Three strictly correlated electrons in a dot of 12 squares

In the continuous plane, the density ρ is constant on unit squares, listed with their lowest corners: A (1,0) 0.1, B (2,0) 0.2, C (0,1) 0.1, D (1,1) 0.3, E (2,1) 0.5, F (3,1) 0.3, G (1,2) 0.3, H (2,2) 0.5, J (3,2) 0.3, K (4,2) 0.1, L (2,3) 0.2, M (4,3) 0.1. Pairs at distance d repel with w = 1/d. V is the least mean repulsion of any plan, a joint distribution of the 3 positions with density ρ.

Bounds on V are rounded outwards (lower ones down, upper ones up). Gaps come from the printed numbers.

With ∫rρ = (7.6, 6) and ∫r²ρ = 36.20, the mean d² of a pair is at most (36.20 − 93.76/3) ≈ 4.95, which would need a fixed centre of mass. As w is falling and convex in d², V ≥ 1.348.

A plan on cell centres becomes a continuous one, with the same distances, when all particles slide together across their cells. This one gives V ≤ 1.695:
probability | cells | d² | repulsion, rounded
0.1 | AEL | 2, 10, 4 | 0.7071 + 0.3162 + 0.5000 = 1.5233
0.1 | BHK | 4, 8, 4 | 0.5000 + 0.3536 + 0.5000 = 1.3536
0.1 | BHM | 4, 13, 5 | 0.5000 + 0.2774 + 0.4472 = 1.2246
0.1 | CEL | 4, 8, 4 | 0.5000 + 0.3536 + 0.5000 = 1.3536
0.3 | DFH | 4, 2, 2 | 0.5000 + 0.7071 + 0.7071 = 1.9142
0.3 | EGJ | 2, 2, 4 | 0.7071 + 0.7071 + 0.5000 = 1.9142

For a lower bound, take any plan and round each coordinate up or down at random, independently and without bias, to a mesh of spacing h. That adds a variance of h²/6 on average, so if w″ ≤ κ the repulsion rises by at most κh²/6 for each pair and axis, or κh² in all. Lowering 1/d to (3c² − d²)/(2c³) for d < c makes κ = 2/c³. Whatever the plan, each cell's weight goes equally to its corners, giving node occupations m. So for any potential u on the nodes, the rounded plan costs at least the mesh bound, Σmu + min(repulsion − Σu), minimized over all their configurations. For h = 1 and c = 2.1, with an optimal u rounded:
y = 0, x = 1, 2, 3: m = 0.025, 0.075, 0.05; u = 0.147, 0.258, 0.26
y = 1, x = 0, 1, 2, 3, 4: m = 0.025, 0.125, 0.275, 0.25, 0.075; u = 0.072, 0.331, 0.516, 0.519, 0.335
y = 2, x = 0, 1, 2, 3, 4, 5: m = 0.025, 0.175, 0.4, 0.4, 0.175, 0.025; u = 0.106, 0.406, 0.659, 0.662, 0.409, 0.112
y = 3, x = 1, 2, 3, 4, 5: m = 0.075, 0.25, 0.25, 0.125, 0.05; u = 0.329, 0.516, 0.517, 0.335, 0.078
y = 4, x = 2, 3, 4, 5: m = 0.05, 0.05, 0.025, 0.025; u = 0.258, 0.258, 0.147, 0
Rounded down, Σmu is 1.4106 and the minimum is −0.0497, with particles at (1, 0), (3, 2) and (3, 2).

Finer meshes, with upper bounds from sliding plans across cells of side h (the best of which stands for V in gap/V), give
h | nodes | c | mesh bound | κh², rounded up | V ≥ | V ≤ | gap/V | time
1 | 23 | 2.1 | 1.360 | 0.216 | 1.144 | 1.695 | 35% | 0.02 s
1/2 | 69 | 1.8 | 1.471 | 0.086 | 1.385 | 1.583 | 13% | 0.09 s
1/3 | 139 | 1.7 | 1.499 | 0.046 | 1.453 | 1.568 | 7.4% | 0.3 s
1/4 | 233 | 1.6 | 1.517 | 0.031 | 1.486 | 1.561 | 4.8% | 1 s
1/6 | 493 | 1.6 | 1.521 | 0.014 | 1.507 | 1.558 | 3.3% | 15 s

Averages over the finest plan (uncertified):
one electron in | the others' centre | nearest neighbour
A, around (1.5, 0.5) | (2.9, 2.4) | 1.9
B, around (2.5, 0.5) | (2.5, 2.4) | 1.8
C, around (0.5, 1.5) | (2.8, 2.2) | 2.2
D, around (1.5, 1.5) | (3.1, 2.3) | 1.6
E, around (2.5, 1.5) | (2.5, 2.4) | 1.5
F, around (3.5, 1.5) | (2.1, 2.3) | 1.7
G, around (1.5, 2.5) | (2.9, 1.7) | 1.6
H, around (2.5, 2.5) | (2.6, 1.6) | 1.6
J, around (3.5, 2.5) | (2.0, 1.6) | 1.6
K, around (4.5, 2.5) | (2.1, 1.8) | 2.2
L, around (2.5, 3.5) | (2.5, 1.6) | 1.8
M, around (4.5, 3.5) | (2.2, 1.8) | 2.5